Testing a 2-RDM bound against second-order perturbation theory: 6 electrons in 6 orbitals of the penta-2,4-dieniminium ion with its C3–H10 bond stretched to 1.85 Å

The penta-2,4-dieniminium ion (C₅H₈N⁺, SMILES C=C/C=C/C=[NH2+], with its heavy atoms numbered from the left), with its C3–H10 bond stretched from 1.08 to 1.85 Å. Bond lengths in Å: C2–C3 1.42; C3–C4 1.37; C4–C5 1.40. We keep 6 electrons in 6 localized RHF/6-31G orbitals, and freeze the other 38. Filled in the mean field: 1 = σ(C2–C3), 2 = σ(C3–H10), 3 = π(C3–C4–C5). Empty: 4 = π*(C3–C4), 5 = σ*(C3–H10), 6 = σ*(C2–C3).

H = Σ h_pq E_pq + ½ Σ (pq|rs)(E_pq E_rs − δ_qr E_ps), where E_pq = a_p†a_q + b_p†b_q, and a and b annihilate up and down electrons. Our bounds are for this finite model, defined by these rounded integrals, with h_pq = h_qp, (pq|rs) = (qp|rs) = (rs|pq) and all others zero. Repulsion integrals under 8 were replaced by their mean field. All energies are in millihartree.
h11 = −3053, h22 = −2382, h33 = −2162, h44 = −2212, h55 = −2111, h66 = −1886, h12 = −90, h15 = −2, h16 = 239, h25 = −386, h26 = 24, h34 = −264, h56 = 5
(11|11) = 733, (11|22) = 357, (11|33) = 304, (11|44) = 459, (11|55) = 374, (11|66) = 668, (22|22) = 502, (22|33) = 272, (22|44) = 361, (22|55) = 500, (22|66) = 349, (33|33) = 421, (33|44) = 390, (33|55) = 275, (33|66) = 300, (44|44) = 491, (44|55) = 372, (44|66) = 452, (55|55) = 536, (55|66) = 368, (66|66) = 663
(12|12) = 17, (13|13) = 9, (14|14) = 29, (15|15) = 21, (16|16) = 151, (24|24) = 22, (25|25) = 166, (26|26) = 16, (34|34) = 95, (45|45) = 18, (46|46) = 29, (56|56) = 20
(11|15) = −22, (11|16) = −14, (11|25) = 125, (11|26) = −31, (11|34) = 99, (22|12) = 24, (22|15) = 26, (22|16) = −67, (22|25) = 15, (22|34) = 68, (33|15) = −8, (33|16) = −50, (33|25) = 69, (33|26) = 10, (33|34) = −44, (33|56) = 20, (44|12) = 12, (44|16) = −82, (44|25) = 123, (44|34) = 54, (44|56) = 16, (55|12) = 18, (55|15) = 22, (55|16) = −77, (55|34) = 72, (66|15) = −21, (66|16) = 9, (66|25) = 123, (66|26) = −25, (66|34) = 93
(12|15) = 17, (12|16) = −18, (12|25) = 14, (12|26) = −9, (12|34) = 9, (12|56) = −12, (13|14) = 15, (13|46) = −15, (14|24) = 14, (14|36) = −12, (14|45) = 11, (14|46) = −25, (15|16) = −9, (15|26) = −9, (15|56) = −15, (16|25) = −43, (16|26) = −12, (16|34) = −31, (16|56) = −15, (23|24) = 11, (23|45) = 10, (24|35) = 9, (24|45) = 19, (24|46) = −11, (25|34) = 36, (25|56) = 11, (26|56) = 15, (35|45) = 9, (36|46) = 12, (45|46) = −8

To see why a bound on the energy E of the lowest singlet is loose, we weaken the correlation. Let F = Σ ε_p n_p, where ε is the diagonal of the Fock matrix, and replace H by F + λ(H − F). Does the bound get the energy right to second order in λ, and which conditions make it do so? The variational 2-RDM (two-electron reduced density matrix) lower bound, or bootstrap, is a semidefinite program. Its unknowns are the one- and two-body moments (expectation values), and it minimizes ⟨H⟩ under conditions that the true state meets. The moments that it finds, the minimizer, need not be those of any state. They can be taken real, and averaged over spin rotations and the changes of orbitals' signs that leave H unchanged. We start with the sum rules ⟨N⟩ = 6, ⟨E_pq N⟩ = 6⟨E_pq⟩ and ⟨S²⟩ = 0, and with ⟨O†O⟩ ≥ 0 for every O that removes two electrons (the P condition), adds two (Q) or moves one (G). At each step we try further conditions, shortlist them by their results, and from that list keep the cheapest that gains at least half as much as the best, as λ → 0 when we aim at weak coupling and otherwise at λ = 1.

For orbital 1, say, α1 = a1†a1, β1 = b1†b1, α1′ = 1 − α1, n1 = E11, m1 = 2 − n1, S1 is its spin, and z1, s1 and d1 project on zero, single and double occupation. A configuration lists the number of electrons in each orbital. The upper bound comes from a trial state, here the lowest singlet eigenvector, at −9927.571. Its main configurations, with their weights rounded down, are 222000 92.1%, 202020 5.1%, 220200 1.1%, 022002 0.40%, 211110 0.39%, 221100 0.16%. Numbers are computed in floating point unless they are called proved. Proved bounds are rounded outwards. Unproved energies and gains can be off by 1 in their last digit, as we round them so that they add up. Working uses the printed numbers, an expectation value given without working uses the unrounded moments, and a 0 may be a small number rounded.

The ε_p = h_pp + Σ_i [2(pp|ii) − (pi|pi)], summed over filled i, are −1024, −639, −598, 62, 0 and 581. The mean-field determinant has ⟨H⟩ = −9858.
Second-order perturbation theory lowers the energy by λ² times the sum over excitations of a squared matrix element divided by the rise in F. That is 166²/1278 ≈ 21.56 for 22→55, 151²/3210 ≈ 7.10 for 11→66, 95²/1320 ≈ 6.84 for 33→44, 4(9² − 9·36 + 36²)/1299 ≈ 3.24 for 23→45, 4(9² − (−9)·(−43) + 43²)/2244 ≈ 2.75 for 12→56, 4(12² − (−12)·(−31) + 31²)/2265 ≈ 1.29 for 13→46, 29²/2172 ≈ 0.39 for 11→44, 22²/1402 ≈ 0.35 for 22→44 and 0.71 for the rest, which add up to 44.23.

At λ = 1, ½ and ¼, the lowest singlet's energy less the determinant's, divided by λ², is −69.571, −53.552 and −48.346. The gaps that P, Q and G leave, divided by λ², are 5.134, 3.566 and 3.039. Their limit as λ → 0 comes from another semidefinite program, for the first- and second-order changes in the moments, and is 2.626. It isn't zero, so P, Q and G get even the second-order energy wrong.

Step 1. We aim at weak coupling, and look at λ = ¼, with the lowest eigenvector there as the trial state. We show a few of the moments, rounded, in units of 10⁻⁶. We mostly pick ones that differ a lot from the trial state's, or that a test below depends on.
moment | meaning | trial state | minimizer
d4 | π*(C3–C4) doubly occupied | 420 | 523
m1m2 | holes in σ(C2–C3) times holes in σ(C3–H10) | 91 | 474
n4n5 | electrons in π*(C3–C4) times electrons in σ*(C3–H10) | 166 | 573
S2·S4 | spin correlation of σ(C3–H10) and π*(C3–C4) | 33 | 67
S3·S4 | spin correlation of π(C3–C4–C5) and π*(C3–C4) | −131 | −90
E61² | a pair from σ(C2–C3) to σ*(C2–C3) | −25319 | −27420
E42E53 | electrons from σ(C3–H10) to π*(C3–C4) and from π(C3–C4–C5) to σ*(C3–H10) | 5545 | −2344
Against the trial state, the minimizer changes the terms of H that move no electrons by +0.195. Among the others, it saves most on moving a pair from σ(C2–C3) to σ*(C2–C3) (−0.079), then two electrons from σ(C3–H10) and π(C3–C4–C5) to π*(C3–C4) and σ*(C3–H10) (−0.051), then a pair from π(C3–C4–C5) to π*(C3–C4) (−0.049).
With K = n4 + n5 + n6 electrons excited, ⟨K(K − 1)⟩/⟨K⟩ would be 1 for double excitations alone. It is 1.00 in the trial state and 1.42 in the minimizer, whose excitations come in larger bunches.

To leading order, a double excitation's probability is the square of its amplitude, the moment that moves two electrons from given filled to given empty spin orbitals. So the sum of those squares, divided by half the number of excited electrons, should be at most 1 to that order. It is 0.998 in the trial state and 1.086 in the minimizer, which gets more amplitude than it pays for in excited electrons.

To find the numbered tests, we scan thousands of simple inequalities at the minimizer, and pick a few that it breaks, favouring short ones with a large estimated gain.

(1) W = S3·S4 − S2·S4 vanishes unless π*(C3–C4) has an unpaired electron. If only orbital 3 has one too, W ≥ −¾, and if only 2 has, W ≥ −¼. If both have, W is 0 in the quartet and ±½√3 in the doublets. So, rounding down, W ≥ −⅞ s4.
⟨⅞ s4 + S3·S4 − S2·S4⟩ = ⅞(84) + (−90) − 67 = −83.5, which is impossible. The trial state gives 14.3.

(2) X = α3′ + β4 − α4 takes integer values, so X(X − 1) ≥ 0.
⟨½X(X − 1)⟩ = ⟨α4 − α3′α4 + α3′β4 − α4β4⟩ = 565 − 559 + 499 − 523 = −18, which is impossible. The trial state gives 14.6.

Erdahl's T1 condition is ⟨O†O + OO†⟩ ≥ 0 for any sum O of products of three annihilators. The three-body terms cancel. T2 is like T1, but for products of a creator followed by two annihilators. T2′ extends T2 by letting each of its two squares add its own single annihilators, on any of the same orbitals, to O. Braces limit O to some orbitals. Three sets in braces give the orbitals for each of O's three factors. Doublet or quartet limits O to that spin. We can ask that a few orbitals have a positive reduced density matrix, with only the electron numbers and spins that the other orbitals can complete. Its higher moments are new unknowns, shared with any other condition on those orbitals.
A condition's cost is its number of Lagrange multipliers: one for an equation or inequality, and r(r + 1)/2 for each spin block with r rows, which makes 2034 for P, Q and G.
Several candidates are chosen in advance, with each factor on all the filled or all the empty orbitals. They include two blocks of T2′ that we already expect, together, to get the second order right. To search for good orbitals for another condition, we estimate the gains of many choices at the λ that we look at, solve with up to three of the most promising, and list the best at that λ. Other candidates may just take the orbitals of a numbered test. In all we solve with 19 conditions, and list 13.
condition | cost | gap/λ² at 1 | at ½ | at ¼ | as λ → 0
density matrix of {3,4} | 15 | 5.102 | 3.478 | 2.956 | 2.565
(1) for every choice of orbitals | 120 | 5.072 | 3.192 | 2.643 | 2.277
quartet T1 | 210 | 4.850 | 3.374 | 2.871 | 2.493
T1 on {1,2,3}{4,5,6}{4,5,6} | 423 | 3.599 | 1.789 | 1.320 | 1.103
T2 on {1,2,3}†{4,5,6}{4,5,6} | 423 | 5.134 | 3.566 | 3.039 | 2.626
T2′ on {1,2,5} | 606 | 4.851 | 3.120 | 2.579 | 2.188
T1 on {1,2,4}{2,3,4}{1,3,4,5} | 650 | 3.470 | 2.133 | 1.746 | 1.511
T2 on {1,4,5,6}†{2,3}{4,5} | 664 | 4.185 | 2.409 | 1.894 | 1.614
T2′ on {4,5,6}†{2,3}{4,5} | 673 | 4.202 | 2.383 | 1.879 | 1.611
T2′ on {1,2,3}†{4,5,6}{4,5,6} | 825 | 3.319 | 1.190 | 0.601 | 0.222
T2′ on {4,5,6}†{1,2,3}{1,2,3} | 825 | 3.545 | 1.444 | 0.835 | 0.414
T2′ on {1,2,3}†{4,5,6}{4,5,6} plus T2′ on {4,5,6}†{1,2,3}{1,2,3} | 1650 | 3.158 | 1.014 | 0.422 | 0.000
T2 on {1,2,3}†{1,2,3}{4,5,6} | 1863 | 3.405 | 1.549 | 1.134 | 0.981
The cheapest that gets the second order right, to these digits, is T2′ on {1,2,3}†{4,5,6}{4,5,6} plus T2′ on {4,5,6}†{1,2,3}{1,2,3}. We keep T1 on {1,2,3}{4,5,6}{4,5,6}.

Step 2. We aim at weak coupling, and look at λ = ¼, with the lowest eigenvector there as the trial state.
moment | meaning | trial state | minimizer
z1 | σ(C2–C3) empty | 181 | 208
m1n4 | holes in σ(C2–C3) times electrons in π*(C3–C4) | 105 | 327
n4n6 | electrons in π*(C3–C4) times electrons in σ*(C2–C3) | 39 | 274
S1·S4 | spin correlation of σ(C2–C3) and π*(C3–C4) | 9 | 21
E41E63 | electrons from σ(C2–C3) to π*(C3–C4) and from π(C3–C4–C5) to σ*(C2–C3) | −907 | 2572
⟨K(K − 1)⟩/⟨K⟩ is 1.26, against 1.00 in the trial state.

The ratio of squared amplitudes to excited pairs is now 1.029.

(3) W = S1·S6 − S1·S4 vanishes unless σ(C2–C3) has an unpaired electron. If only orbital 6 has one too, W ≥ −¾, and if only 4 has, W ≥ −¼. If both have, W is 0 in the quartet and ±½√3 in the doublets. So, rounding down, W ≥ −⅞ s1.
⟨⅞ s1 + S1·S6 − S1·S4⟩ = ⅞(84) + (−69) − 21 = −16.5, which is impossible. The trial state gives 27.3.

(4) This tests the amplitude for moving two electrons from σ(C2–C3) and π*(C3–C4) to π(C3–C4–C5) and σ*(C2–C3) with the T2 operators u = b1†a1a6, v = b1†a3a4 and w = b3†a1a4, writing (u,v) for ⟨u†v + vu†⟩.
(u,u) = ⟨α1β1′α6 + α1′β1α6′⟩ = ⟨α1′ − α1′β1′ − α1′α6 + β1′α6⟩ = 250 − 208 − 228 + 182 = −4, which is already impossible
(v,v) = ⟨β1′α3α4 + β1α3′α4′⟩ = ⟨α3′ − β1′α3′ + β1′α4 − α3′α4⟩ = 514 − 60 + 89 − 511 = 32
(w,w) = ⟨α1β3′α4 + α1′β3α4′⟩ = ⟨α1′ − α1′β3′ − α1′α4 + β3′α4⟩ = 250 − 60 − 75 + 437 = 552
(u,v) = ⟨a1†a6†a4a3⟩ = 1
(u,w) = ⟨−a6†b3†b1a4⟩ = −83
(v,w) = ⟨−a3†b3†b1a1⟩ = −53
For O = 7u + v + w, (O,O) = 49(−4) + 32 + 552 + 14(1) + 14(−83) + 2(−53) = −866, which is impossible. The trial state gives 495.

We solve with 16 conditions, and list 9.
condition | cost | gap/λ² at 1 | at ½ | at ¼ | as λ → 0
(4) with any coefficients | 6 | 3.561 | 1.666 | 1.225 | 1.061
density matrix of {1,4,6} | 105 | 3.408 | 1.636 | 1.233 | 1.063
T1 on {1,2,4}{1,2,4}{3,5,6} | 423 | 2.651 | 0.877 | 0.578 | 0.484
T2′ on {1,2,6} | 606 | 3.412 | 1.563 | 1.130 | 0.957
T2′ on {1,2,3}†{4,5,6}{4,5,6} | 825 | 2.848 | 0.901 | 0.441 | 0.188
T2′ on {4,5,6}†{1,2,3}{1,2,3} | 825 | 3.014 | 1.127 | 0.619 | 0.307
T2 on {1,2,3}†{1,3}{4,5,6} | 837 | 3.280 | 1.433 | 1.045 | 0.908
T2′ on {1,2,4,5}†{1,4}{3,6} | 1126 | 3.113 | 1.388 | 1.037 | 0.904
T2′ on {1,2,3}†{4,5,6}{4,5,6} plus T2′ on {4,5,6}†{1,2,3}{1,2,3} | 1650 | 2.709 | 0.786 | 0.308 | 0.000
The cheapest that gets the second order right, to these digits, is T2′ on {1,2,3}†{4,5,6}{4,5,6} plus T2′ on {4,5,6}†{1,2,3}{1,2,3}. We keep T1 on {1,2,4}{1,2,4}{3,5,6}.

Step 3. We aim at full strength, and look at λ = 1. The unit is now 10⁻⁴.
moment | meaning | trial state | minimizer
m3n6 | holes in π(C3–C4–C5) times electrons in σ*(C2–C3) | 14 | 85
n4n6 | electrons in π*(C3–C4) times electrons in σ*(C2–C3) | 14 | 89
E52² | a pair from σ(C3–H10) to σ*(C3–H10) | −4462 | −4509
E31E64 | electrons from σ(C2–C3) to π(C3–C4–C5) and from π*(C3–C4) to σ*(C2–C3) | 126 | 163
E52E43 | electrons from σ(C3–H10) to σ*(C3–H10) and from π(C3–C4–C5) to π*(C3–C4) | −861 | −1040
Against the trial state, the minimizer changes the terms of H that move no electrons by +5.07. Among the others, it saves most on moving two electrons from σ(C3–H10) and π(C3–C4–C5) to π*(C3–C4) and σ*(C3–H10) (−1.39), then a pair from σ(C3–H10) to σ*(C3–H10) (−0.78), then an electron from σ(C3–H10) to σ*(C3–H10) (−0.67).
⟨K(K − 1)⟩/⟨K⟩ is 1.27, against 1.05 in the trial state.

(5) This tests the amplitude for moving two electrons from σ(C2–C3) and π*(C3–C4) to π(C3–C4–C5) and σ*(C2–C3) with the T1 operators u = a1b3a6, v = b1a3a6 and w = a1b1a4.
(u,u) = ⟨α1β3α6 + α1′β3′α6′⟩ = ⟨α6 + α1′β3′ − α1′α6 − β3′α6⟩ = 62 + 19 − 59 − 24 = −2, which is already impossible
(v,v) = ⟨β1α3α6 + β1′α3′α6′⟩ = ⟨α6 + β1′α3′ − β1′α6 − α3′α6⟩ = 62 + 19 − 53 − 19 = 9
(w,w) = ⟨α1β1α4 + α1′β1′α4′⟩ = ⟨α4 + α1′β1′ − α1′α4 − β1′α4⟩ = 194 + 59 − 24 − 26 = 203
(u,v) = ⟨−a1†b3†b1a3⟩ = 0
(u,w) = ⟨a6†b3†b1a4⟩ = 34
(v,w) = ⟨−a3†a6†a4a1⟩ = −47
For O = 3u − 2v − w, (O,O) = 9(−2) + 4(9) + 203 − 12(0) − 6(34) + 4(−47) = −171, which is impossible. The trial state gives 55.

We solve with 10 conditions, and list 6.
condition | cost | gap/λ² at 1 | at ½ | at ¼ | as λ → 0
T1 on {1,2,3}{1,2,3}{4,5,6} | 423 | 2.471 | 0.759 | 0.480 | 0.401
T2′ on {1,2,3}†{4,5,6}{4,5,6} | 825 | 2.479 | 0.701 | 0.331 | 0.150
density matrix of {1,3,4,6} | 860 | 2.230 | 0.666 | 0.411 | 0.335
T1 on {1,2,3,4,6} | 875 | 2.127 | 0.723 | 0.503 | 0.436
T2′ on {1,2,6}†{1,2,5,6}{1,2,5,6} | 1767 | 2.176 | 0.676 | 0.426 | 0.336
doublet T1 | 2485 | 1.069 | 0.383 | 0.253 | 0.219
The tightest as λ → 0 is T2′ on {1,2,3}†{4,5,6}{4,5,6}, but at λ = 1 it is doublet T1. We keep doublet T1.

In one more step we find no promising test that differs much from the earlier ones. We solve with 7 conditions, but the one that we would keep narrows the gap at λ = 1 by only 8%. We stop without it.

At λ = 1 the gap is now 1.069, and the error in the second-order energy has gone from 2.626 to 0.219. Leaving out each addition in turn would lose 0.000, 0.000 and 1.582 at λ = 1. For comparison, P, Q and G would leave 1.069 with all of T1 at a cost of 2695, or 0.122 with all of T2′ at a cost of 30201.

For the conditions that we kept, the Lagrange multipliers write H as a constant plus terms with nonnegative expectation values (a sum-of-squares certificate, too long to print). Rounding them and the trial state, checking in exact arithmetic and rounding the result outwards proves −9928.641 ≤ E ≤ −9927.570.
Evaluating the certificate in the trial state shows where the remaining gap is, rounded so as to add up: 0.049 in P, 0.089 in Q, 0.418 in G and 0.513 in doublet T1. The other conditions have under 0.001 each.